O(5) quantum rotors on the ruby lattice

Each site of the infinite ruby lattice (the 3.4.6.4 tiling) has a unit vector n with 5 components, whose squared angular momentum L² has levels l(l + 3). A site has 2 hexagon bonds and 2 triangle bonds.
H = ½ Σ L_i² − (3/2) Σ_hexagon n_i·n_j − (3/2) Σ_triangle n_i·n_j.
Bound the ground-state energy per site, e.

Bounds are rounded outwards (lower ones down, upper ones up). Gaps come from the printed bounds.

Write the coupling as −3n·γn, where the matrix γ has 1/4 on hexagon bonds and 1/4 on triangle bonds. Then −1 ≤ γ ≤ 1, and dropping L² gives e ≥ −3. Next give each bond the share |γ_ij| of its ends' kinetic energy. Its ground state is rotation invariant, and there it is |γ_ij| times the pendulum L² − 6 cos θ, with cos θ = n_i·n_j, which is tridiagonal on the zonal harmonics C_l, since cos θ C_l = ((l + 3)C_(l+1) + l C_(l−1))/(2l + 3). Its off-diagonal entries are negative, so putting any positive numbers in place of the C_l bounds it by the least ratio of a row's value to its C_l. Successive ratios C_l/C_(l−1) = 0.252, 0.155, 0.105, 0.085, 1, 1, … give at least −1.512. The shares add up to ½ per site, so e ≥ −0.756.

Completing a square gives L_i² ≥ div F_i − F_i² for any tangent field F_i. For a matrix B = b(γ), let F_i be the part of (Bn)_i tangent to the sphere, and s = n_i·(Bn)_i. Then L_i² ≥ 4(B_ii − s) + s² − (Bn)_i², and s² − 4s ≥ −4. What is left of H is a quadratic form in unit vectors, which its extreme eigenvalue bounds, so
e ≥ 2 tr b − 2 − ½ max(b² + 6γ),
with the trace taken per site and the maximum over −1 ≤ γ ≤ 1. Closed walks, with steps u = 1/4 and v = 1/4, give tr γ² = 2u² + 2v² = 1/4, tr γ³ = 2v³ = 1/32, tr γ⁴ = 6u⁴ + 20u²v² + 6v⁴ = 1/8, tr γ⁵ = 30u²v³ + 10v⁵ = 5/128 and tr γ⁶ = 22u⁶ + 132u⁴v² + 138u²v⁴ + 22v⁶ = 157/2048, while tr γ = 0.
b = 2.54 − 1.18γ has tr b = 2.54 and b² + 6γ = 6.4516 + 0.0056γ + 1.3924γ² ≤ 7.85, so e ≥ −0.845.
b = 2.59 − 1.26γ − 0.45γ² has tr b = 2.4775 and b² + 6γ = 6.7081 − 0.5268γ − 0.7434γ² + 1.134γ³ + 0.2025γ⁴ ≤ 6.777, so e ≥ −0.434.
b = 2.56 − 1.18γ − 0.42γ² − 0.22γ³ has tr b ≈ 2.44813 and b² + 6γ = 6.5536 − 0.0416γ − 0.758γ² − 0.1352γ³ + 0.6956γ⁴ + 0.1848γ⁵ + 0.0484γ⁶ ≤ 6.555, so e ≥ −0.382.
The spherical model's b = √(6.106 − 6γ) has tr b ≥ 2.3669 by Gauss quadrature, so e ≥ −0.320.

From above, independent rotors with |ψ|² = exp(κ cos θ) have ⟨cos θ⟩ = m(κ) = I_(5/2)(κ)/I_(3/2)(κ) and energy ½κm − 3m². At κ = 1.9, m = 0.3462 and e ≤ −0.030. Let h = 6γn. The Jastrow state |ψ|² = exp(½β Σ n·h) has, by parts, the energy (½β − ½)⟨n·h⟩. Take β = 0.42. Given the neighbours, n·h has the mean |h|m(β|h|). As m(x)/x falls, |h| ≤ 6, and ⟨h²⟩ ≥ 9 by Griffiths' inequality, ⟨n·h⟩ ≥ (3/2)m(2.52) ≥ 0.6485, and e ≤ −0.188. Let |ψ|² be the distribution of the directions of Gaussian vectors, each component with covariance R = (6 + 0.92 − 6γ)^(−1/2). Their correlation ρ ≥ 0.1453 and 0.1681 across bonds gives ⟨n_i·n_j⟩ = (128/(45π))ρ ₂F₁(½, ½; 7/2; ρ²) ≥ 0.1317 and 0.1525. The kinetic energy is ⅛ of the Fisher information under rotations, which forgetting the lengths can't raise. So it is at most (5/2)(R_ii (R⁻¹)_ii − 1) ≤ 0.2249, and e ≤ 0.2249 − 3/2 × 0.1317 − 3/2 × 0.1525 ≤ −0.201.

The table collects the lower bounds, by the degree of b. Gaps to −0.201 are relative to the best trial state's |e|, 0.201.
method | e ≥ | gap | seconds
single bonds | −0.756 | 276% | –
degree 1 | −0.845 | 320% | 0.004
degree 2 | −0.434 | 116% | 0.007
degree 3 | −0.382 | 90% | 0.01
degree 5 | −0.337 | 68% | 0.02
degree 8 | −0.323 | 61% | 0.07
square root | −0.320 | 59% | 0.1
So −0.320 ≤ e ≤ −0.201. Second-order perturbation theory gives −(9/4 + 9/4)/20 ≈ −0.225, which isn't excluded. Spin waves give −3 + 2 × 2.340 ≈ 1.68, above a trial state.

With the coupling scaled, and the better lower bound's gap relative to the size of the upper bound:
factor | e ≥ (bonds) | e ≥ (square root) | e ≤ | state | gap
1/8 | −0.01403 | −0.00446 | −0.00350 | Jastrow | 27%
1/4 | −0.0555 | −0.0181 | −0.0138 | Jastrow | 31%
1/2 | −0.2132 | −0.0744 | −0.0531 | Jastrow | 40%
2 | −2.34 | −1.39 | −0.91 | product | 53%
4 | −6.32 | −4.65 | −4.00 | product | 16%
16 | −35.42 | −31.29 | −30.17 | product | 3.7%